The mixture A₅B₃C in a two-dimensional trap, with Gaussian forces

Five bosons A of mass 1, three bosons B of mass 3 and one particle C of mass 1 move in ℝ², each with p²/2m + ½mx² (ħ = ω = 1). A pair at distance r has V = 0 for AA, V = 0.2 exp(−r²) for AB, V = 0.8 exp(−r²) for AC, V = −0.2 exp(−r²) for BB and V = −0.2 exp(−r²) for BC. E is the ground-state energy.

Bounds, including those on the pairs' levels, are rounded outwards (lower ones down, upper ones up). The gap and percentages come from the printed numbers.

The total mass is 5 + 9 + 1 = 15. Post's identity makes H − 1 a sum of pair terms ½wp² + ½kr² + V, with k = mm′/15 and w = (m + m′)²/(15mm′). Bazley's projection certifies their levels.
pair | number | k | w | √(wk) | first order | level ≥
AA | 10 | 1/15 | 4/15 | 0.1333 | 0.1333 + 0 | 0.1333
AB | 15 | 1/5 | 16/45 | 0.2667 | 0.2667 + 0.0857 | 0.3468
AC | 5 | 1/15 | 4/15 | 0.1333 | 0.1333 + 0.2667 | 0.2787
BB | 3 | 3/5 | 4/15 | 0.4000 | 0.4000 − 0.1200 | 0.2770
BC | 3 | 1/5 | 16/45 | 0.2667 | 0.2667 − 0.0857 | 0.1756
So E ≥ 1 + 10 × 0.1333 + 15 × 0.3468 + 5 × 0.2787 + 3 × 0.2770 + 3 × 0.1756 = 10.2863.

The internal kinetic energy of A₅ and B₃ can be reshared, since any normalized mix of pᵢ − P/N, pⱼ − P′/N′ and two species' relative momentum is conjugate to r, with P and P′ their total momenta. A share s from N bosons of total mass M gives like pairs w = 4s/M, and n unlike pairs √w = Σ√(s(N − 1)²/Mn) + √((M + M′)²/15MM′n). A gives 0.421 (was 1/3) to AA, 0.518 (was 3/5) to AB and 0.061 (was 1/15) to AC; B gives 0.213 (was 1/3) to AB, 0.698 (was 3/5) to BB and 0.089 (was 1/15) to BC (0.52 s to optimize).
pair | w, rounded down | √(wk) | first order | level ≥
AA | 0.421 × 4/5 ≥ 0.33680 | 0.1498 | 0.1498 + 0 | 0.1498
AB | [√(0.518 × 16/75) + √(0.213 × 4/135) + √(196/10125)]² ≥ 0.30360 | 0.2464 | 0.2464 + 0.0896 | 0.3299
AC | [√(0.061 × 16/25) + √(12/125)]² ≥ 0.25747 | 0.1310 | 0.1310 + 0.2698 | 0.2767
BB | 0.698 × 4/9 ≥ 0.31022 | 0.4314 | 0.4314 − 0.1163 | 0.3121
BC | [√(0.089 × 4/27) + √(20/81)]² ≥ 0.37421 | 0.2736 | 0.2736 − 0.0845 | 0.1839
Now E ≥ 1 + 10 × 0.1498 + 15 × 0.3299 + 5 × 0.2767 + 3 × 0.3121 + 3 × 0.1839 = 10.3180.

From above take exp(−½Σar²), with a = 0.07 for AA, 0.16 for AB, −0.0037 for AC, 0.68 for BB and 0.24 for BC. A pair has ⟨r²⟩ = R and ⟨exp(−r²)⟩ = (1 + R)^(−1), where R is its resistance in a network of conductances a. Modes within A have stiffness 5 × 0.07 + 3 × 0.16 − 1 × 0.0037 = 0.8263 and within B have stiffness 5 × 0.16 + 3 × 0.68 + 1 × 0.24 = 3.08. Energies are rounded up.
pair | R | (1/2)a(1/m + 1/m′) | (1/2)kR | ⟨V⟩ | all such pairs
AA | 2/0.8263 ≈ 2.420 | 0.0700 | 0.0807 | 0 | 1.5070
AB | (4/5)/0.8263 + (2/3)/3.08 + 1/2.381 ≈ 1.605 | 0.1067 | 0.1605 | 0.0768 | 5.1600
AC | (4/5)/0.8263 + 1/0.5353 ≈ 2.836 | −0.0037 | 0.0946 | 0.2086 | 1.4975
BB | 2/3.08 ≈ 0.6494 | 0.2267 | 0.1949 | −0.1212 | 0.9012
BC | (2/3)/3.08 + 1/0.70136 ≈ 1.6423 | 0.1600 | 0.1643 | −0.0756 | 0.7461
With the centre of mass, E ≤ 10.8118.

So 10.3180 ≤ E ≤ 10.8118. The gap 0.4938 is 18% of the trial state's Σ|⟨V⟩| = 2.79, and resharing closed 6% of Post's. Gaussians of the unrounded widths overshoot the reshared levels by totals of 0.0047 for AA, 0.0300 for AB, 0.3595 for AC, 0.0014 for BB and 0.0562 for BC, leaving 0.0420 for the trial state's extra kinetic energy and rounding. Repulsion wins, as E is above the free 9.

Changing only AB gives:
V for AB | A's share to AB | Post | reshared | upper
−0.2 exp(−r²) | 0.69 | 7.718 | 7.742 | 8.302
0.1 exp(−r²) | 0.565 | 9.705 | 9.720 | 10.215
0.4 exp(−r²) | 0.437 | 11.318 | 11.395 | 11.933